Lehmann's bounds on two ¹Σ⁺ levels of LiH₃⁴⁺ (line, R = 0.8 bohr)

Two electrons move in the continuum around fixed nuclei: H(1), Li, H(2) and H(3) lie on a line in that order, with spacing R, where R = 0.8. In atomic units Ĥ = h₁ + h₂ + 1/r₁₂, with h = −∇²/2 − 1/r_H(1) − 3/r_Li − 1/r_H(2) − 1/r_H(3). Energies omit the nuclear repulsion, 1/0.8 + 2·3/0.8 + 1/1.6 + 3/1.6 + 1/2.4 ≈ 11.667. The point group is C∞v, of whose rotations about the z axis only multiples of 45° are used to sort the states. In the sector ¹Σ⁺ (totally symmetric), the levels are E₀ ≤ E₁ ≤ …, with each multiplet counted once. Enclose the lowest few together.

Energy bounds are rounded outwards (lower ones and ρ down, upper ones up), and certified gaps are rounded up. The height above E₀ and its percentage come from the printed bounds.

The states of h below −0.87 are counted by the eigenvalues above 1 of its Birman–Schwinger kernel. Expanding that in 2024 Sturmians, with a bound on the rest, shows that eigenvalue number 31 is at most 0.955, so there are only 30: 10×σ + 6×π + 3×δ + φ. Gaussian orbitals |i⟩ approximate those, and 3×σ + 2×π more allow for correlation. Bounds on their residuals prove h ≥ Σ eᵢ|i⟩⟨i| − 0.87(1 − P), where P projects on all 37. These are the main ones used below, with their radius about the centre of charge, their mean inverse distance from each kind of centre (which shows where they sit) and their e:

orbital | √⟨r²⟩ | ⟨1/r_H(1)⟩ | ⟨1/r_Li⟩ | ⟨1/r_H(2)⟩ | ⟨1/r_H(3)⟩ | e
1σ | 0.607 | 1.23 | 3.04 | 1.30 | 0.65 | −7.611
2σ | 1.12 | 0.93 | 1.08 | 1.58 | 1.16 | −4.239
3σ | 1.55 | 1.18 | 1.11 | 0.74 | 0.68 | −3.155
4σ | 1.8 | 0.66 | 0.74 | 0.71 | 0.87 | −2.282
5σ | 2.3 | 0.52 | 0.61 | 0.79 | 0.61 | −1.945
6σ | 3.1 | 0.54 | 0.54 | 0.39 | 0.33 | −1.531
7σ | 2.9 | 0.46 | 0.44 | 0.45 | 0.54 | −1.253

Without repulsion a configuration has its bare energy, the sum of its e. A state with an electron outside P is only known to lie above −7.611 − 0.87 = −8.481, a ceiling on every bound from these orbitals. Bazley's projection restores part of the repulsion: by Cauchy–Schwarz, 1/r₁₂ is at least the operator that is (Q r₁₂ Q)⁻¹ on a set Q of configurations and 0 elsewhere, so that replacement lowers every level.

Alone in Q, a configuration is lifted by 1/⟨r₁₂⟩, which is less than its true ⟨1/r₁₂⟩, while the others stay at their bare energies. The lowest few are:

sector | configuration | bare | ⟨r₁₂⟩ | bare + 1/⟨r₁₂⟩ | ⟨1/r₁₂⟩
¹Σ⁺ | (1σ)² | −7.611 − 7.611 = −15.222 | 0.7078 | −13.81 | 1.91
¹Σ⁺ | 1σ 2σ | −7.611 − 4.239 = −11.850 | 1.150 | −10.98 | 1.16
¹Σ⁺ | 1σ 3σ | −7.611 − 3.155 = −10.766 | 1.430 | −10.07 | 1.03
¹Σ⁺ | 1σ 4σ | −7.611 − 2.282 = −9.893 | 1.792 | −9.33 | 0.728
¹Σ⁺ | 1σ 5σ | −7.611 − 1.945 = −9.556 | 2.271 | −9.12 | 0.608
¹Σ⁺ | 1σ 6σ | −7.611 − 1.531 = −9.142 | 2.853 | −8.79 | 0.501
¹Σ⁺ | 1σ 7σ | −7.611 − 1.253 = −8.864 | 2.802 | −8.51 | 0.436

That projection supplies a ρ ≤ Eₙ. Take the lowest n Ritz functions ψ of K correlated Gaussians, with upper bounds λ and residuals r = (Ĥ − λ)ψ. If their matrix of (Ĥ − x)(Ĥ − ρ) has k negative eigenvalues, then at least k levels lie between x and ρ, so Eₙ₋ₖ > x. That is Lehmann's bound. Even with half its kinetic energy, h is certified to stay above −12.8. So with T the electrons' kinetic energy and any s > 0, Ĥ + c ≥ (T + s)/2 for c = 25.6 + s/2. Dividing the product by Ĥ + c gives a weighted bound, in which (ρ + c)μ takes the place of ‖r‖² when x is near λ, for a certified μ ≥ 2⟨r|(T + s)⁻¹|r⟩. For comparison, "one by one" estimates the gap from applying that to single functions from the top down, each taking as its ρ the better of the result for the level above and Bazley's bound on it.

¹Σ⁺ has 13·14/2 (σ⊗σ) + 8·9/2 (π⊗π) + 3·4/2 (δ⊗δ) + 1·2/2 (φ⊗φ) = 134 configurations. With Q made from the lowest orbitals:

orbitals | size of Q | E₀ ≥ | E₁ ≥ | E₂ ≥
1 | 1 | −13.810 | −11.850 | −10.766
2 | 3 | −13.792 | −10.963 | −10.766
4 | 4 | −13.783 | −10.963 | −10.766
5 | 7 | −13.737 | −10.960 | −9.996
8 | 13 | −13.727 | −10.941 | −9.995
13 | 22 | −13.719 | −10.915 | −9.991
18 | 47 | −13.706 | −10.909 | −9.962
30 | 83 | −13.698 | −10.902 | −9.952
32 | 106 | −13.684 | −10.870 | −9.943
37 | 134 | −13.582 | −10.854 | −9.878

Take n = 2, ρ = −9.878, s = 5 and c = 28.1. In brackets is each Ritz value's gap to its weighted lower bound, with both rounded outwards:

K | λ₀ | λ₁ | seconds
8 | −13.354 (1.305) | −10.645 (3.540) | 0.3
16 | −13.421 (0.268) | −10.737 (1.923) | 0.7
32 | −13.439 (0.062) | −10.779 (0.496) | 1.7
64 | −13.443 (0.012) | −10.789 (0.082) | 4.3
128 | −13.4446 (0.0015) | −10.7906 (0.0088) | 14
256 | −13.44474 (0.00014) | −10.79076 (0.00090) | 44

At K = 256, the certified gaps compare with the estimates from the matrix's diagonal alone:

level | ‖r‖²/(ρ − λ) | unweighted gap | μ(ρ + c)/(ρ − λ) | weighted gap | one by one
E₀ | 0.869/3.56674 ≈ 0.24 | 0.25 | 2.43×10⁻⁵·18.222/3.56674 ≈ 0.00012 | 0.00014 | 0.00016
E₁ | 0.675/0.91276 ≈ 0.74 | 0.74 | 4.47×10⁻⁵·18.222/0.91276 ≈ 0.00089 | 0.00090 | 0.00089

level | leading configurations (uncertified) | best enclosure | height above E₀
E₀ | (1σ)² 97% | [−13.44488, −13.44474] | —
E₁ | 1σ 2σ 95% | [−10.79166, −10.79076] | [2.65308, 2.65412] (±0.020%)